A one-dimensional cluster ABC with contact forces

The real line holds one particle A of mass 5, one particle B of mass 2 and one particle C of mass 1. H = Σpᵢ²/2mᵢ + Σgᵢⱼδ(xᵢ − xⱼ) over three pairs (ħ = 1), where g(AB) = −3, g(AC) = −2 and g(BC) = −2. Is ABC stable, and where is the bottom E of its spectrum?

Decimal bounds, including those on the margin of stability, are rounded outwards (lower ones down, upper ones up). Percentages come from the printed bounds.

A pair of reduced mass μ has the cusp exp(−κ|x|), with κ = −μg: κ(AB) = 3 × 10/7 = 30/7, κ(AC) = 2 × 5/6 = 5/3 and κ(BC) = 2 × 2/3 = 4/3. So AB is bound at −½ × 30/7 × 3 = −45/7, AC is bound at −½ × 5/3 × 2 = −5/3 and BC is bound at −½ × 4/3 × 2 = −4/3.

Hall–Post: the internal kinetic energy is the sum of the pairs' relative ones with weights (mᵢ + mⱼ)/8, and each weight divides that pair's energy. That gives E ≥ −(45/7)/(7/8) − (5/3)/(3/4) − (4/3)/(3/8) = −5788/441 ≥ −13.1248.

Barta: E is at least the least Hψ/ψ of any positive ψ. The product ψ of the three cusps cancels every δ, and decays in each gap at the rate a = Σκ of the pairs spanning it. With vᵢ = −∂ᵢ ln ψ/mᵢ, the three orderings up to reflection have
ordering | a | v | Hψ/ψ = −Σ½mv² | probability
ABC | 125/21, 3 | −25/21, 31/21, 3 | −3125/882 − 961/441 − 9/2 = −92/9 | 59/153
ACB | 125/21, 118/21 | −25/21, 1/3, 59/21 | −3125/882 − 1/18 − 3481/441 = −724/63 | 7/34
BAC | 118/21, 3 | −59/21, 11/21, 3 | −3481/441 − 605/882 − 9/2 = −824/63 | 125/306
The least value, in BAC, proves E ≥ −824/63 ≥ −13.0794. The probabilities go as 1/Πa, and averaging gives E ≤ −734/63 ≤ −11.6507.

The v need not be a gradient. Squaring ∂ᵢ + mᵢvᵢ proves E ≥ −max Σ½mv² whenever the separation speeds of two neighbours, before and after their exchange, add up to at least −2g: 6 for AB, 4 for AC and 4 for BC. The optimum rounds to this, with v reversed and negated in mirror images.
ordering | v | Σ½mv²
ABC | −1.27, 1.59, 3.2 | 11.68035
ACB | −1.21, 0.42, 2.81 | 11.64455
BAC | −2.65, 0.49, 2.86 | 11.71255
In BAC, for instance, BA has 3.14 + 2.86 = 6 with ABC and AC has 2.37 + 1.63 = 4 with BCA. Hence E ≥ −11.71255.

For an upper bound, let the rate in a gap depend freely on the two groups that it separates: a = 6.1 for A–BC, 5.5 for B–AC and 3 for C–AB.
ordering | probability | v | Σ½mv² | contacts Σga
ABC | 0.3767 | −1.22, 1.55, 3 | 10.62 | −18.3 − 6 = −24.3
ACB | 0.2055 | −1.22, 0.6, 2.75 | 11.46 | −12.2 − 11 = −23.2
BAC | 0.4178 | −2.75, 0.5, 3 | 12.69 | −16.5 − 6 = −22.5
The unrounded entries give E ≤ −11.6634, and sums of 3, 8 and 24 such functions give −11.6667, −11.6724 and −11.6734 (0.49 s).

Against E ≤ −11.6734, relative gaps are 12% for Hall–Post, 12% for Barta and 0.12% for the unrounded v, whose bound is −11.6870 (6 ms). Uncertified, the optimum's multipliers (and the trial state) give probability 0.434 (0.425) to BAC, 0.361 (0.370) to ABC and 0.205 (0.205) to ACB, while ⟨δ⟩ is 4.60 (4.60) for AB, 2.48 (2.50) for AC and 2.31 (2.28) for BC.

Thresholds are −45/7 for C + AB, −5/3 for B + AC and −4/3 for A + BC. So ABC is stable, by at least 5.2448 and at most 5.2585, against C + AB.